Barta's bound for the XY model on a polyhedron of 16 triangles and 8 quadrilaterals

For 18 spins 1/2, H = Σ (−SᵢˣSⱼˣ − SᵢʸSⱼʸ) over 40 bonds: the path 1–2–…–18, 1–3, 1–7, 2–4, 2–6, 3–8, 5–8, 5–9, 6–9, 6–15, 6–17, 7–17, 8–17, 8–18, 9–15, 9–18, 10–15, 10–18, 11–14, 12–14, 12–18, 13–16, 15–17, 16–18. Bound the lowest energy E with total Sᶻ = 0, and the step from E to the lowest energy with Sᶻ = 1.

Bounds are rounded outwards (lower ones down, upper ones up) unless marked “about”, and the stars' minima are rounded down. Errors and the step's range come from the printed bounds.

Every exchange element is −1/2, though the graph has odd loops, so E ≥ min Hψ/ψ for any ψ > 0 on the 48,620 configurations with 9 spins down. If a counts antiparallel bonds, ψ = 1 has Hψ/ψ = −0.5a. As a is at most 32 and averages 40×2×9×9/(18×17) = 360/17, −16 ≤ E ≤ −10.588.

Take ψ = tᵃ with t = 1.09. Exchanging an antiparallel bond's spins adds −½t^(the change in a) to the diagonal energy. The worst configuration at 13 of the 23 values of a:
a | configurations | down spins of the worst | Hψ/ψ
32 | 4 | {1,4,6,8,9,10,12,14,16} | −½(6t⁻² + 10t⁻³ + 8t⁻⁴ + 2t⁻⁵ + 6t⁻⁶) ≥ −11.659
29 | 112 | {3,4,6,7,9,10,12,14,16} | −½(5 + 4t⁻¹ + 8t⁻² + 5t⁻³ + 5t⁻⁴ + t⁻⁵ + t⁻⁶) ≥ −12.027
27 | 632 | {2,3,7,8,9,11,12,15,16} | −½(t² + t + 3 + 6t⁻¹ + 14t⁻² + 2t⁻³) ≥ −12.056
25 | 3040 | {3,4,6,7,9,10,11,13,16} | −½(t² + 4t + 9 + 4t⁻¹ + 7t⁻²) ≥ −12.055
24 | 4460 | {3,4,6,7,9,10,12,13,15} | −½(6t² + 2t + 8 + 6t⁻¹ + 2t⁻²) ≥ −12.249
23 | 5960 | {2,3,6,7,9,10,12,13,15} | −½(2t⁴ + 6t² + 3t + 5 + 4t⁻¹ + t⁻² + 2t⁻³) ≥ −12.139
21 | 6536 | {2,3,6,7,9,10,13,14,15} | −½(6t⁴ + 3t² + 5t + 3 + 2t⁻¹ + 2t⁻³) ≥ −11.932
19 | 4600 | {1,2,5,6,9,10,11,13,15} | −½(4t⁶ + 3t⁴ + 2t² + 5t + 1 + 3t⁻¹ + t⁻³) ≥ −11.647
17 | 2224 | {2,4,5,6,9,10,11,13,15} | −½(6t⁶ + t⁴ + 2t³ + 2t² + t + 1 + 3t⁻¹ + t⁻³) ≥ −11.028
15 | 728 | {1,2,5,6,7,11,12,13,14} | −½(t⁸ + t⁶ + 2t⁵ + 5t⁴ + t³ + 3t² + t + t⁻¹) ≥ −10.336
13 | 184 | {2…6,11,12,13,14} | −½(t⁸ + t⁶ + 2t⁵ + 4t⁴ + t³ + 3t² + t) ≥ −9.172
11 | 8 | {1…8,11} | −½(2t⁶ + 2t⁴ + 4t² + 3t) ≥ −7.100
8 | 4 | {1…9} | −½(2t⁶ + 6t⁴) ≥ −5.912
The other values of a give at least −12.195, so E ≥ −12.249. Raising t worsens the row a = 24, and lowering it a = 27. Numerically, those values of a hold 16% and 4.6% of the true state's weight.

For comparison, a star of d bonds with Sᶻ = m has its lowest level at −Δ/4 − ½√((d+1)²/4 + (Δ² − 1)m²) if |m| ≤ (d − 1)/2, where Δ = 0 is the zz coupling. Its polarized states, at Δd/4, lie higher. H is half the sum of the stars of 3, 4 and 6 bonds around every site, with the minima −4/4, −½√(2.5² − 1×0.5²) and −½√(3.5² − 1×0.5²), so E ≥ ½(−4×1 − 8×1.225 − 6×1.733) = −12.099.

The eigenvector certifies −11.19589 ≤ E ≤ −11.19588. Barta's and Rayleigh's bounds, each optimized, with parameters counted after symmetry and errors relative to that upper end:
  tᵃ (1 parameter, 0.1 s): −12.233 (9.3%) and −11.065 (1.2%)
  a factor per bond (8 parameters, 0.2 s): −11.932 (6.6%) and −11.119 (0.69%)
  + pairs at distance 2 (22 parameters, 0.6 s): −11.483 (2.6%) and −11.181 (0.13%)
  + all pairs (30 parameters, 0.8 s): −11.393 (1.8%) and −11.1936 (0.020%)
Rayleigh's best t is about 1.129, and at its unrounded value Barta's bound is about −13.2.

With 8 spins down, such functions give [−11.252, −11.0548]. So by them alone the step lies between −11.252 + 11.1936 = −0.0584 and −11.0548 + 11.393 = 0.3382, which doesn't even show its sign. That sector's eigenvector certifies [−11.05665, −11.05664], and the two eigenvectors narrow the difference to [0.13923, 0.13925].